Enclosing the natural occupation numbers of the phenoxyl radical

The phenoxyl radical, C₆H₅O, is the planar ring C(O)–CH–CH–CH–CH–CH, numbered 1 to 6 in that order, with O7 on C1. The ring atoms lie on a circle in the yz plane, with z pointing from its centre to C1 and numbers increasing from +z towards +y, and outside bonds are radial. Its bonds, and their symmetric copies, are C1–C2 = 1.45, C2–C3 = 1.38, C3–C4 = 1.41, C1–O7 = 1.25 and C–H = 1.09 Å. Ĥ is the Coulomb Hamiltonian of 7 π electrons (42 more are frozen) in 7 orbitals: π₁² π₂² π₃² π₄¹ of Hartree–Fock (ROHF) in cc-pVDZ, and the 3 virtual π combinations closest to the STO-3G space. Its rounded integrals define a finite-basis problem, not the continuum one. Energies are in mEh, with totals counted from E(ROHF) = −304.957 Eh. The spin-averaged Fock levels are π₁ −541 (31% on C1), π₂ −428 (35% on C4), π₃ −359 (26% each on C3 and C5), π₄ −171 (62% on O7), π₅ 233 (26% each on C2 and C6), π₆ 247 (35% on C4) and π₇ 450 (19% on C1). Percentages are uncertified weights of orbitals on atoms and, below, of vectors in excitations i → a of the ROHF determinant (only the largest are listed).

ψ is the lowest of 404 ²B₁ states (in C₂v), and n₁ ≥ … ≥ n₇ are the eigenvalues of its spin-summed one-electron density matrix. Given sharp floors L under its energy and β under the next level, bound them from the energies E and occupations of trial states φ: configuration interaction truncated by excitation rank. Bounds are rounded outwards. Widths are taken from the printed bounds; other table entries, intermediate steps and diagnostics use unrounded values.

As an exception, sums of occupations come from their rounded bounds. The margin (±) from Weyl's inequality is rounded up.

The second ²B₁ level (48% π₂ → π₄), rounded down, is β = 53. A verified Cholesky factorization of Ĥ − β plus a rank-one term proves that only ψ lies below it (this step needs the whole matrix, and is not timed below). A converged Temple bound gives L ≈ −88.076. By Eckart, the angle between φ and ψ has sin²θ ≤ (E − L)/(β − L). Half of any orbital's occupation is a probability, sin²α, and no measurement separates two states by more than their angle, so α moves by at most θ. By min–max this holds for each n_k.

CISDT lies 2.2662 above L, so θ ≤ arcsin √(2.2662/141.076) ≈ 0.1271. Its n₅ = 0.0819 has α = 0.2037, so ψ's lies between 2 sin²(0.2037 − θ) and 2 sin²(0.2037 + θ), in [0.011, 0.211]. Its n₃ = 1.9193 has α = 1.3685, so ψ's lies between 2 sin²(1.3685 − θ) and 2 sin²(1.3685 + θ), in [1.790, 1.989]. Weyl's inequality with the trace distance gives only n₅ = 0.0819 ± 0.254, which does not even prove it positive. The last column divides by the uncertified true n₅ = 0.0871.
φ | dimension | ms to find φ | E − L | θ ≤ | true θ (uncertified) | n₃ of φ | of ψ | n₅ of φ | of ψ | width/n₅
ROHF | 1 | <0.1 | 88.1 | 0.912 | 0.43 | 2 | [0.751, 2] | 0 | [0, 1.249] | 14
CIS | 15 | 0.5 | 62.9 | 0.732 | 0.29 | 1.9633 | [0.837, 2] | 0.0370 | [0, 1.164] | 13
CISD | 89 | 1 | 7.68 | 0.236 | 0.097 | 1.9288 | [1.659, 2] | 0.0731 | [0, 0.345] | 4.0
CISDT | 239 | 7 | 2.27 | 0.128 | 0.040 | 1.9193 | [1.790, 1.989] | 0.0819 | [0.011, 0.211] | 2.3
CISDTQ | 361 | 15 | 0.124 | 0.0297 | 0.0078 | 1.9129 | [1.887, 1.936] | 0.0868 | [0.064, 0.113] | 0.56
CISDTQ5 | 399 | 15 | 0.0140 | 0.00995 | 0.0023 | 1.9124 | [1.904, 1.921] | 0.0871 | [0.079, 0.096] | 0.20

With CISDTQ5's θ ≤ 0.00995:
occupation | φ's natural orbital | in φ | α | in ψ
n₁ | 94% π₁ | 1.9574 | 1.4243 | [1.951, 1.963]
n₂ | 92% π₂ | 1.9142 | 1.3622 | [1.905, 1.923]
n₃ | 100% π₃ | 1.9124 | 1.3600 | [1.904, 1.921]
n₄ | 94% π₄ | 1.0038 | 0.7873 | [0.983, 1.024]
n₅ | 96% π₆ | 0.0871 | 0.2102 | [0.079, 0.096]
n₆ | 100% π₅ | 0.0867 | 0.2098 | [0.078, 0.096]
n₇ | 100% π₇ | 0.0384 | 0.1389 | [0.033, 0.045]

The weak occupations, from n₅ on, add up to [0.190, 0.237], while 7 less the others gives [0.169, 0.257]. Between 0.02 and 1.98, a common rule for choosing active orbitals, lie n₁ to n₇, and provably no others. Lowering L by 0.1 would widen n₅ to [0.065, 0.112], by 1 to [0.031, 0.169] and by 10 to [0, 0.412].